Choosing moments to bound the energy of a C₁₂H₁₂ non-Kekulé diradical with one square in the Hubbard model

The molecule is C₁₂H₁₂, with the SMILES [CH2]C(=C)C([CH2])=C(C=C)C1=CC=C1. Its 12 carbons, numbered in that order, have one π orbital each, and the 12 bonds are 1–2–3, 4–5, 6–7–8, 9–10–11–12, 2–4, 4–6, 6–9 and 9–12. The Hamiltonian is H = −t Σ hᵢⱼ + U Σ nᵢ↑nᵢ↓, where hᵢⱼ = Σσ (c†ᵢσ cⱼσ + h.c.) hops along a bond. Here t = 1 and U = 1, so energies are in units of t.

E₀ is the lowest energy of this finite lattice model with 12 π electrons. Which of 12 families of constraints raise a lower bound on it most cheaply?

Bounds are rounded outwards (lower ones down, upper ones up), and in the table of candidates, shares between 1.5% and 2% are rounded down. Unless stated otherwise, gaps and percentages come from the printed numbers.

The Hückel levels are ±2.3392, ±1.9181, ±1.4142, ±0.8419, ±0.3744 and 0 (twice), so 12 free electrons leave an open shell, with two in the two orbitals at 0, at a total of −13.78. With the interaction, the best determinant found, which breaks spin symmetry with |n↑ − n↓| up to 0.57, gives E₀ ≤ −11.05413, and a Lanczos vector of spin 0 over 853,776 determinants gives E₀ ≤ −11.26666. Their difference, 0.21253, serves as the correlation energy.

A ground state makes the matrix ⟨A†B⟩ positive semidefinite for A, B in any list of operators, and has ⟨A†(Σnᵢ − 12)⟩ = 0, so the least ⟨H⟩ under these conditions is a lower bound. The first list has 1, cᵢσ, nᵢ, nᵢ↑nᵢ↓, cᵢ↑cᵢ↓, the spins Sᵢ and their adjoints. Averaging over spin rotations, particle–hole conjugation and the four permutations of the atoms that preserve H leaves 223 unknown moments, and the bound is −13.77562, which up to rounding is no better than dropping the interaction. No state has the optimal moments found. They make atom 2 empty, single and double with probabilities p₀ = 0.000, p₁ = 1.000 and p₂ = 0.000, for which Cauchy–Schwarz limits √(⟨h₁₂⟩² + ⟨h₂₃⟩² + ⟨h₂₄⟩²) to √(8p₁)(√p₀ + √p₂) = 0.00, yet they have √(1.321² + 1.321² + 0.704²) = 2.00.

At atom 2 the equations of motion are
  [c₂↑, H] = −c₁↑ − c₃↑ − c₄↑ + n₂↓c₂↑,
  [n₂↓c₂↑, H] = n₂↓c₂↑ − (n₂↓c₁↑ − S⁻₂c₁↓ + c†₁↓c₂↑c₂↓) − (n₂↓c₃↑ − S⁻₂c₃↓ + c†₃↓c₂↑c₂↓) − (n₂↓c₄↑ − S⁻₂c₄↓ + c†₄↓c₂↑c₂↓).
They suggest some of these 12 candidates, each taken together with adjoints, spin-rotated images and i ↔ j:
- Hubbard operators: nᵢ↓cᵢ↑ on the 12 atoms
- singlet pairs: cᵢ↑cⱼ↓ − cᵢ↓cⱼ↑ on the 12 bonds
- triplet pairs: cᵢ↑cⱼ↑ on the 12 bonds
- spin-dressed electrons: Sᶻᵢcⱼ↑ + S⁻ᵢcⱼ↓ on the 12 bonds
- charge-dressed electrons: nᵢcⱼ↑ on the 12 bonds
- pair-dressed holes: c†ⱼ↓cᵢ↑cᵢ↓ on the 12 bonds
- assisted hops: Σσ (nᵢ,−σ − ½)c†ᵢσ cⱼσ on the 12 bonds
- distant spin dressings: Sᶻᵢcₖ↑ + S⁻ᵢcₖ↓ on the 14 pairs i, k two bonds apart
- distant pairs: cᵢσ cₖσ′ on the 14 pairs i, k two bonds apart
- three-site density matrices: ρ ⪰ 0 on the 16 connected triples
- four-site density matrices: ρ ⪰ 0 on the 21 connected sets of four
- stationarity conditions: ⟨[H, A†B]⟩ = 0, true of any eigenstate, for A and B of the form cᵢ↑ or nᵢ↓cᵢ↑

Each round tries every candidate left. The table gives the share of the remaining gap that it closes, and in brackets the moments that it adds. Of those that close at least 2% and a third of the round's largest share, the best per added moment is kept. A row ends when its family is kept, and too large means over 3500 moments. We stop after six rounds. Figures for sets whose bounds aren't printed use unrounded values.

candidate | round 1 | round 2 | round 3 | round 4 | round 5 | round 6
Hubbard operators | 87% (67)
singlet pairs | 40% (40) | 0% (40) | 0% (40) | 0% (40) | 3% (27) | 1.5% (27)
triplet pairs | 0% (40) | 0% (40) | 0% (40) | 0% (40) | 0% (27) | 0% (27)
spin-dressed electrons | 0% (151) | 67% (217)
charge-dressed electrons | 56% (151) | 11% (217) | 14% (325) | 12% (442) | 20% (383) | 30% (491)
pair-dressed holes | 50% (132) | 9% (207) | 8% (338) | 6% (455) | 27% (383)
assisted hops | 40% (450) | 0% (441) | 0% (441) | 0% (441) | 0% (320) | 0% (320)
distant spin dressings | 0% (198) | 66% (286) | 60% (447)
distant pairs | 0% (239) | 0% (217) | 6% (217) | 0% (198) | 0.3% (185) | 0% (163)
three-site density matrices | 63% (437) | 50% (406) | 35% (347) | 20% (324)
four-site density matrices | too large | too large | too large | too large | too large | too large
stationarity conditions | 0% (90) | 0% (65) | 1.7% (65) | 1% (65) | 8% (52) | 6% (52)

round | added | moments | largest block | seconds for the kept set | E₀ ≥ | gap/correlation energy
1 | Hubbard operators | 290 | 20 | 0.04 | −11.60283 | 158%
2 | spin-dressed electrons | 507 | 38 | 0.09 | −11.37922 | 53%
3 | distant spin dressings | 954 | 60 | 0.4 | −11.31215 | 21%
4 | three-site density matrices | 1278 | 60 | 1.1 | −11.30289 | 17%
5 | pair-dressed holes | 1661 | 78 | 1.8 | −11.29322 | 12%
6 | charge-dressed electrons | 2152 | 96 | 3.6 | −11.28518 | 8.7%

The spin-dressed electrons work together with the Hubbard operators: they raise the bound by under 0.001 in round 1, but by 0.22361 in round 2. Once the Hubbard operators are in, the gain from three-site density matrices falls from 1.587 to 0.170. Leaving one family out of the final set multiplies its gap by 6.2 (Hubbard operators), 2.7 (spin-dressed electrons), 2.4 (distant spin dressings), 1.32 (three-site density matrices), 1.56 (pair-dressed holes) and 1.43 (charge-dressed electrons).

Here are some uncertified moments of the optima found, beside the symmetry-averaged trial state's. Spin correlations are left out where the energy needn't fix them yet.

moment | round 1 | round 2 | round 6 | trial state
⟨n₁↑n₁↓⟩ | 0.098 | 0.127 | 0.141 | 0.143
⟨n₂↑n₂↓⟩ | 0.210 | 0.213 | 0.219 | 0.219
⟨n₄↑n₄↓⟩ | 0.201 | 0.212 | 0.214 | 0.215
⟨n₅↑n₅↓⟩ | 0.158 | 0.178 | 0.183 | 0.192
⟨n₆↑n₆↓⟩ | 0.190 | 0.205 | 0.216 | 0.218
⟨h₁₂⟩ | 1.294 | 1.280 | 1.288 | 1.292
⟨h₂₄⟩ | 0.717 | 0.739 | 0.717 | 0.704
⟨h₄₅⟩ | 1.579 | 1.593 | 1.603 | 1.623
⟨h₄₆⟩ | 0.846 | 0.832 | 0.827 | 0.812
⟨h₆₇⟩ | 0.917 | 0.898 | 0.881 | 0.875
⟨S₁·S₂⟩ | – | −0.230 | −0.214 | −0.215
⟨S₂·S₄⟩ | – | −0.074 | −0.059 | −0.055
⟨S₄·S₅⟩ | – | −0.321 | −0.318 | −0.321
⟨S₄·S₆⟩ | – | −0.102 | −0.082 | −0.075

The mean occupations per one-electron orbital, each rounded on its own, are:

level | round 1 | round 2 | round 6 | trial state
−2.3392 | 1.994 | 1.991 | 1.990 | 1.990
−1.9181 | 1.992 | 1.987 | 1.987 | 1.987
−1.4142 | 1.985 | 1.982 | 1.982 | 1.981
−0.8419 | 1.959 | 1.968 | 1.965 | 1.968
−0.3744 | 1.832 | 1.894 | 1.925 | 1.949
0.0000 | 1.000 | 1.000 | 1.000 | 1.000
0.3744 | 0.168 | 0.106 | 0.075 | 0.051
0.8419 | 0.041 | 0.032 | 0.035 | 0.032
1.4142 | 0.015 | 0.018 | 0.018 | 0.019
1.9181 | 0.008 | 0.013 | 0.013 | 0.013
2.3392 | 0.006 | 0.009 | 0.010 | 0.010

With the multipliers checked in interval arithmetic, the families kept give −11.28518 ≤ E₀ ≤ −11.26666. For other values of U, here is the bracket with the first list and Hubbard operators, and the share of it that one more family closes. Families that would need 1800 moments or more in the original model are left out.

U | 2 | 4 | 8 | 16
E₀ ≤ | −9.237 | −6.450 | −3.793 | −2.007
E₀ ≥ | −9.957 | −7.629 | −5.006 | −2.836
singlet pairs | 0% | 0% | 0% | 0%
triplet pairs | 0% | 0% | 0% | 0%
spin-dressed electrons | 63% | 59% | 60% | 62%
charge-dressed electrons | 12% | 14% | 17% | 16%
pair-dressed holes | 7% | 6% | 5% | 2%
assisted hops | 0% | 0% | 0% | 0%
distant spin dressings | 56% | 43% | 28% | 14%
distant pairs | 0% | 0% | 0% | 0%
three-site density matrices | 42% | 39% | 41% | 42%
stationarity conditions | 0% | 0% | 0% | 0%